Do 5dσ and 6hσ cross in SN²²⁺?

An electron in ℝ³ has H = −½Δ − 16/r_A − 7/r_B in atomic units, with A and B fixed R apart. In ξ = (r_A+r_B)/R and η = (r_B−r_A)/R, the level 5dσ has axial angular momentum m = 0, 2 nodes in ξ and 2 nodes in η, and 6hσ has m = 0, no node in ξ and 5 nodes in η (the names are those of the united atom). Are their energies E(R) ever equal?

Bounds are rounded outwards (lower ones down, upper ones up). The column "apart by at least" and the percentage come from the printed bounds.

5dσ starts from charge 23's 5d as −529/50 − 9.028R². 3sσ, 4pσ and 5dσ never cross, so at large R they end at −128/9 (n = 3 on A), −8 (n = 4 on A) and −128/25 (n = 5 on A), 5dσ with parabolic numbers n₁ = 2, n₂ = 2. There it is about −128/25 − 7/R.
6hσ starts from charge 23's 6h as −529/72 − 0.4263R². The levels 1sσ, 2pσ, … differ only in η nodes and never cross. At large R the first 5 go to A's n = 1 to 4 and B's n = 1, so 6hσ ends at −49/8 on B, with n = 2 and parabolic numbers n₁ = 0, n₂ = 1. There it is about −49/8 − 16/R − 48/(7R²).
These series put 5dσ lower at small R and 6hσ lower at large R.

With E = −2p²/R², 2r_Ar_B(H−E) is the sum of X = −∂(ξ²−1)∂ + p²(ξ²−1) − 23Rξ on ξ > 1 and Y = −∂(1−η²)∂ + p²(1−η²) − 9Rη on |η| < 1. 5dσ pairs X's third eigenvalue α with Y's third β, and 6hσ the lowest with the sixth. As α + β grows with p and vanishes at the level, a level is above a trial energy exactly when its α + β > 0 there. On Laguerre and Legendre series, X and Y are diagonal plus a sum of squares. Dropping the squares beyond a cut gives exact floors under α and β, and zeroing the coefficients beyond it gives ceilings.
At R = 1.3 and p = 2.8, 5dσ has α ≤ −14 and β ≤ 13, so α + β ≤ −1; 6hσ has α ≥ −32.3 and β ≥ 34.4, so α + β ≥ 2.1. So 5dσ < −2(2.8/1.3)² < 6hσ.
At R = 2 and p = 4.3, 5dσ has α ≥ −17 and β ≥ 21, so α + β ≥ 4; 6hσ has α ≤ −43 and β ≤ 41, so α + β ≤ −2. So 6hσ < −2(4.3/2)² < 5dσ.
Hence they cross between 1.3 and 2. At 2, cuts at N Laguerre and L Legendre terms give:
N | L | 6hσ | 5dσ | apart by at least | time
4 | 7 | [−16.5, −9.5] | [−8.6, −8.3] | 0.9 | 6 ms
4 | 9 | [−11.02, −10.51] | [−8.42, −8.33] | 2.09 | 6 ms
5 | 11 | [−10.60, −10.58] | [−8.37, −8.36] | 2.21 | 6 ms

Bisecting [1.3, 2], with cuts that enclose each level to 1/30 of their difference before rounding:
R | 5dσ | 6hσ | lower | N, L (each the larger of the two levels')
1.6 | [−9.14, −9.13] | [−9.28, −9.27] | 6hσ | 5, 11
1.5 | [−9.37, −9.36] | [−8.94, −8.92] | 5dσ | 5, 10
1.55 | [−9.25, −9.24] | [−9.10, −9.09] | 5dσ | 5, 11
1.58 | [−9.179, −9.177] | [−9.203, −9.201] | 6hσ | 5, 11
1.56 | [−9.224, −9.223] | [−9.134, −9.131] | 5dσ | 5, 11
1.57 | [−9.202, −9.200] | [−9.168, −9.166] | 5dσ | 5, 11
1.575 | [−9.1894, −9.1893] | [−9.1840, −9.1839] | 5dσ | 6, 12
A crossing lies in [1.575, 1.58], a range of 0.32%. The product RE falls as R grows, by the virial theorem, so the energy there is between 1.58×(−9.1781)/1.575 ≥ −9.208 and 1.575×(−9.1893)/1.58 ≤ −9.160, using long cuts for 5dσ's floor at 1.58 and its ceiling at 1.575.

There, uncertified, 5dσ has kinetic energy 5.63, ⟨ξ⟩ = 1.78 and ⟨η⟩ = −0.32 in its eigenfunctions of X and Y, and 6hσ has 14.71, 1.44 and −0.11, so the slopes differ by 9.08/1.58 ≈ 5.7. Both have m = 0, yet the non-crossing rule fails, because α is a further conserved quantity: about −15.7 for 5dσ and −36.6 for 6hσ.

Since RE falls, on a stretch [x, y] the difference 5dσ − 6hσ is at least (y × 5dσ's floor at y − x × 6hσ's ceiling at x)/y:
on [2.9, 4], (2.9×11.2 − 4×6.8)/4 ≥ 1.32;
on [2.04, 2.9], (2.04×10.6 − 2.9×7.4)/2.9 ≥ 0.0565;
on [2, 2.04], (2×10.5 − 2.04×8.4)/2.04 ≥ 1.89.
That excludes a crossing from 2 to 4.